A particle in an octomino

A · · · ·
B · · C D
E F G H ·

A to H are unit squares. Bound the lowest eigenvalue λ of the continuum −∇² in the lettered region, with ψ = 0 on its walls. Is the five-point finite-difference eigenvalue a bound here?

Bounds are rounded outwards (lower ones down, upper ones up). Gaps and percentages come from the printed bounds.

Enlarging the region lowers λ, so the enclosing 5×3 box gives λ ≥ π²(1/25 + 1/9) ≥ 1.491. Rounding it into a disc of the same area 8 also lowers it (Faber–Krahn), so λ ≥ 2.4048²π/8 ≥ 2.271. Along a wall-to-wall chord of length ℓ, the kinetic energy is at least π²/ℓ² per unit probability. Summed over the axis-parallel chords through a point, 1/ℓ² is 1/16 + 1/9 = 25/144 in E; 1/16 + 1/4 = 5/16 in H; 1/4 + 1/4 = 1/2 in C; 1/16 + 1 = 17/16 in F and G; 1/9 + 1 = 10/9 in A and B; 1/4 + 1 = 5/4 in D. So λ ≥ 25π²/144 ≥ 1.713.

The inscribed 4×1 rectangle EFGH gives λ ≤ 17π²/16 ≤ 10.49. A better trial state mixes the normalized ground states of four rectangles, each extended by zero: u₁ on EFGH (4×1, level 10.49), u₂ on ABE (1×3, level 10.97), u₃ on CD (2×1, level 12.34) and u₄ on CH (1×2, level 12.34). Where they overlap, (∫uᵢuⱼ, ∫∇uᵢ·∇uⱼ) is (0.0859, 0.148) for u₁u₂; (0.144, 0.445) for u₁u₄; (0.360, 1.78) for u₃u₄. These are rounded to the safe side, and ψ = 10u₁ + 5u₂ + 3u₃ + 6u₄ has ∫ψ² ≥ 208.83 and ∫|∇ψ|² ≤ 2010.83, so λ ≤ 9.630.

Hersch's method gives each shared edge its own number p, and adds p∫ψ² over that edge to the energy on one side and −p∫ψ² on the other, which changes nothing in total. Each square then separates into intervals with these Robin coefficients at their ends (∞ at walls), and λ is at least the lowest square's level. The table gives each interval's two coefficients and its ground state, with rounded constants and coordinates measured within the square, and adds up the exact levels, each rounded down.

square | x ends: ground state | y ends: ground state | level ≥
A | (∞, ∞): sin(πx) | (−1.7, ∞): sinh(1.55(1−y)) | 9.86 − 2.42 = 7.44
B | (∞, ∞): sin(πx) | (−1.6, 1.7): sinh(1.60(1−y) + 1.7) | 9.86 − 2.55 = 7.31
C | (∞, 1.7): sin(2.22x) | (0, ∞): cos(πy/2) | 4.94 + 2.46 = 7.40
D | (−1.7, ∞): sinh(1.55(1−x)) | (∞, ∞): sin(πy) | −2.42 + 9.86 = 7.44
E | (∞, 0): sin(πx/2) | (∞, 1.6): sin(2.20y) | 2.46 + 4.83 = 7.29
F | (0, −1.4): cosh(1.54x) | (∞, ∞): sin(πy) | −2.36 + 9.86 = 7.50
G | (1.4, −1.6): cosh(1.61x + 1.3) | (∞, ∞): sin(πy) | −2.59 + 9.86 = 7.27
H | (1.6, ∞): sin(2.20(1−x)) | (∞, 0): sin(πy/2) | 4.83 + 2.46 = 7.29

Hence λ ≥ 7.27, set by G. Subdividing tightens this. Each row below uses the optimal p on its grid for the lower bound, and Rayleigh–Ritz with piecewise biquadratic functions for the upper one. Graded parts grow as 1:3:5:… from both ends.

parts per side | numbers p | functions | lower | upper | gap/upper | time
1 | 7 | 15 | 7.35 | 8.84 | 17% | 6 ms
2 equal | 46 | 93 | 7.87 | 8.70 | 9.5% | 9 ms
4 equal | 220 | 441 | 8.24 | 8.62 | 4.4% | 30 ms
8 equal | 952 | 1905 | 8.43 | 8.60 | 2.0% | 90 ms
8 graded | 952 | 1905 | 8.495 | 8.579 | 0.98% | 0.1 s
16 graded | 3952 | 7905 | 8.552 | 8.577 | 0.29% | 0.4 s

The certificate's 7.27 closes 79% of the gap between Faber–Krahn's 2.271 and the upper bound 8.577.

On a box, the five-point Laplacian always underestimates λ. On this region it gives, in floating point:

spacing | inner points | eigenvalue | verdict
1/2 | 15 | 8.154 | too low
1/3 | 46 | 8.635 | too high
1/4 | 93 | 8.708 | too high
1/6 | 235 | 8.702 | too high
1/8 | 441 | 8.679 | too high
1/12 | 1045 | 8.646 | too high
1/16 | 1905 | 8.628 | too high
1/24 | 4393 | 8.608 | too high

It errs on both sides, so it is no bound of either kind.